The scattering parameter of the finite-range potential r in two dimensions, |m| = 1, bounded by its Born series

In the continuum in two dimensions, H = −∇² + g v(r) (ħ = 1, mass ½), with v(r) = r for r < 1 and v = 0 beyond. At zero energy and |m| = 1 the radial function R approaches r − a/r. How tightly do N Born terms confine a at g = −4.7 and g = 200, and what changes with |m| = 2?

Bounds are rounded outwards (lower ones down, upper ones up), as is the limit on the eigenvalues x, but coefficients in formulas go to the nearest. Percentages, except shares of μ, come from the printed numbers.

Expand R/r = Σ(−g)ⁿfₙ from the free solution f₀ = 1. Later orders are bounded and solve −fₙ₊₁″ − 3fₙ₊₁′/r = v fₙ with fₙ₊₁′(1) = −2fₙ₊₁(1). Then a = m₀g − m₁g² + m₂g³ − …, with mₙ = fₙ₊₁(1).

v f₀ = r
f₁ = 1/6 − r³/15
m₀ = 1/10 = 0.1
v f₁ = r/6 − r⁴/15
f₂ = 1/45 − r³/90 + r⁶/720
m₁ = 1/80 = 0.0125
v f₂ = r/45 − r⁴/90 + r⁷/720
f₃ = 37/12960 − r³/675 + r⁶/4320 − r⁹/71280
m₂ = 7/4400 ≈ 0.001590909
v f₃ = 37r/12960 − r⁴/675 + r⁷/4320 − r¹⁰/71280
f₄ = 3119/8553600 − 37r³/194400 + r⁶/32400 − r⁹/427680 + r¹²/11975040
m₃ = 1/4928 ≈ 0.0002029221
m₄ = 2169/83776000, m₅ = 1107/335104000, m₆ ≈ 4.215009×10⁻⁷

These are moments of a positive measure μ on the eigenvalues x of the Birman–Schwinger kernel K = √v (−∇²)⁻¹ √v, and a = ∫ g dμ/(1 + gx). Here Tr K = 1/6 ≈ 0.16667, which exceeds each x, so 0 < x < 1/6. For g > −6, Jensen's inequality for dμ shows that (g/10)/(1 + g/8) is below a for repulsion and above it for attraction. For x dμ it gives a ≤ g/10 − (g²/80)/(1 + 7g/55). For (1 − 6x)dμ, whose mean is (m₁ − 6m₂)/(m₀ − 6m₁) = 13/110, it gives a ≥ (11g/128)/(1 + 13g/110) + (9g/640)/(1 + g/6). With m₀m₂ − m₁² = 1/352000, m₀m₃ − m₁m₂ = 1/2464000 and m₁m₃ − m₂² = 3/542080000, the two-point Gauss rule sharpens the first formula to (g/10 + g²/560)/(1 + g/7 + 3g²/1540). Decimals are shown rounded, while these formulas, the Born sums and the bounds use unrounded ones. The tables use such rules for N moments, fixing nodes at the ends of the range as needed (Radau, Lobatto), and gaps are relative to a as found by direct integration.

At g = −4.7 the sector has no bound state, since 4.7 < 6:
N | Born sum | lower | upper | gap
1 | −0.4700 | −2.17 | −0.47 | 147%
2 | −0.7461 | −1.75 | −1.139 | 53%
3 | −0.9113 | −1.214 | −1.1571 | 4.9%
4 | −1.010 | −1.1634 | −1.158635 | 0.41%
5 | −1.070 | −1.158696 | −1.15864877 | 0.0041%
Direct integration (uncertified) gives −1.15864912, so the four-term sum misses by 13% and the Gauss rule by 0.0012%.

At g = 200 the series diverges, its radius being below m₀/m₁ ≈ 8.000:
N | Born sum | lower | upper | gap
1 | 20.00 | 0.582 | 20.0 | 2250%
2 | −480.0 | 0.769 | 5.44 | 542%
3 | 12250 | 0.779 | 1.100 | 37%
4 | −312400 | 0.850 | 1.070 | 26%
5 | 7973000 | 0.851 | 0.8704 | 2.3%
6 | −2.034×10⁸ | 0.86046 | 0.8698 | 1.1%
7 | 5.192×10⁹ | 0.86050 | 0.86152 | 0.12%
Direct integration (uncertified) gives 0.86120, so the upper bound has 95% of the slack at N = 4. The hard sphere's a ≤ 1 beats the upper bound up to N = 4.

With |m| = 2, R approaches r² − a/r², R/r² = Σ(−g)ⁿfₙ, f₀ = 1 and −fₙ₊₁″ − 5fₙ₊₁′/r = v fₙ with fₙ₊₁′(1) = −4fₙ₊₁(1):
v f₀ = r
f₁ = 1/12 − r³/21
m₀ = 1/28 ≈ 0.03571429
v f₁ = r/12 − r⁴/21
f₂ = 5/1008 − r³/252 + r⁶/1260
m₁ = 1/560 ≈ 0.001785714
v f₂ = 5r/1008 − r⁴/252 + r⁷/1260
f₃ = 7/25920 − 5r³/21168 + r⁶/15120 − r⁹/147420
m₂ = 19/203840 ≈ 0.00009321036
v f₃ = 7r/25920 − 5r⁴/21168 + r⁷/15120 − r¹⁰/147420
f₄ = 569/39626496 − r³/77760 + r⁶/254016 − r⁹/1769040 + r¹²/28304640
m₃ = 1/203840 ≈ 4.905808×10⁻⁶
Now Tr K = 1/12 ≈ 0.083333 and Tr K² = 1/336 ≈ 0.0029762, so 0 < x < 1/18.3. For g > −18.3, (3757g/641020)/(1 + 163g/6188) + (33489g/1121785)/(1 + 10g/183) ≤ a ≤ g/28 − (g²/560)/(1 + 19g/364). At g = −4.7 that is −0.220240 ≤ a ≤ −0.220126, around the integrated −0.22016361, a gap of 0.052% instead of 4.9%. The Gauss rule (g/28 + g²/2240)/(1 + g/16 + 3g²/5824) gives a ≤ −0.22016332. Numerically, the largest x is 1/18.96 instead of 1/7.837, and its share of μ 94% instead of 98%.